Random pinning in a harmonic star lattice: the zero-point energy

Atoms of mass 1 on the infinite star lattice (the 3.12.12 tiling, whose triangles are joined by link bonds) have one displacement x each. A site has 2 triangle bonds and 1 link bond. A bond costs ½K(x_i − x_j)², with K = 10 (triangle) and 1 (link), and each site has a tether 20x². Independently, with probability 1/4, each tether has its stiffness multiplied by 16.
Bound the quantum ground-state energy per atom, e, with ħ = 1.

Bounds and ranges, including those in percent, are rounded outwards (lower ends down, upper ends up). Gaps and other percentages come from the printed bounds.

Let ξ = 1 or 16 be the factor on a tether's stiffness, so that ξ_k = ⟨ξᵏ⟩ = 19/4, 259/4, 4099/4, 65539/4. With D the force-constant matrix in mass-weighted coordinates, e = ½ tr √D per atom. This is 3.875761 to 3.875762 if every ξ = 1, and 12.854215 to 12.854216 if every ξ = 16. It is jointly concave in the ξ's and, as a trace norm, jointly convex in their square roots. By Jensen's inequality, the uniform crystal with ξ = 19/4 gives e ≤ 7.259, and that with ξ = 49/16 = ⟨√ξ⟩² gives e ≥ 5.981. Raising one ξ lowers D^(−1/2), and with it the slope of e in any other, so e is also concave in the probability. Two pure domains thus give e ≥ 3/4 × 3.875761 + 1/4 × 12.854215 ≥ 6.120.

At most μ₀ = 1 mode per atom can have ω > 0. The moments μ_k = tr Dᵏ per atom are sums over closed walks on the atoms. Staying has the weight (21 + 40ξ)/m, and stepping along a bond −K/m. Using one tether j times brings a factor ξ_j:
μ₁ = 21 + 40ξ₁ = 211
μ₂ = 642 + 1680ξ₁ + 1600ξ₂ = 112222
μ₃ = 19924 + 77040ξ₁ + 100800ξ₂ + 64000ξ₃ = 72496664
μ₄ = 619128 + 3187840ξ₁ + 5520000ξ₂ + 643200ξ₁² + 5376000ξ₃ + 2560000ξ₄ = 47841709568

Now 2e sums ω over the modes, and μ_k sums ω²ᵏ. By Hölder's inequality, e ≤ ½√(μ₀μ₁) ≤ 7.2630 and e ≥ ½√(μ₁³/μ₂) ≥ 4.5746. Polynomials that are nonnegative for ω ≥ 0 and have no odd power beyond ω, summed over the modes, do better:
(ω − 8)²(ω − 26)²(ω² + 68ω + 1364) = ω⁶ − 1688ω⁴ + 1225680ω² − 16350464ω + 59012096 ≥ 0, so 32700928e ≤ 59012096μ₀ + 1225680μ₁ − 1688μ₂ + μ₃, or e ≤ 6.1374.
ω(ω − 8)²(ω − 26)²(341ω³ + 23188ω² + 525236ω + 4087616) = 341ω⁸ − 515496ω⁶ + 234495056ω⁴ − 35091430400ω² + 176846618624ω ≥ 0, so 353693237248e ≥ 35091430400μ₁ − 234495056μ₂ + 515496μ₃ − 341μ₄, or e ≥ 6.0688.

Such polynomials with n double roots need the moments up to μ_2n, and the best roots are Gauss nodes. The moments are exact, from an expansion in the fluctuations of ξ with the listed number of terms.
n | μ_2n/μ_(2n−1) | terms | e ≥ | e ≤ | gap/upper bound | seconds from n − 1 to n
2 | 660 | 15 | 6.086 | 6.136 | 0.81% | 0.001
3 | 662 | 41 | 6.0987 | 6.1282 | 0.48% | 0.001
4 | 662 | 104 | 6.12444 | 6.12494 | 0.0082% | 0.001
5 | 662 | 255 | 6.12459 | 6.12491 | 0.0052% | 0.002
6 | 662 | 612 | 6.124877 | 6.124883 | 0.000098% | 0.003
In all, 6.124877 ≤ e ≤ 6.124883.

The random mixture lies 0.073% to 0.074% above two pure domains. At other probabilities, with n = 15:
probability | μ₁ | μ₂ | e ≥ | e ≤ | excess over domains
0.1 | 121 | 47242 | 4.775797 | 4.775798 | 0.045% to 0.046%
0.5 | 361 | 220522 | 8.370872 | 8.370873 | 0.070% to 0.071%
0.75 | 511 | 328822 | 10.613921 | 10.613922 | 0.040% to 0.041%
0.9 | 601 | 393802 | 11.958416 | 11.958417 | 0.017% to 0.018%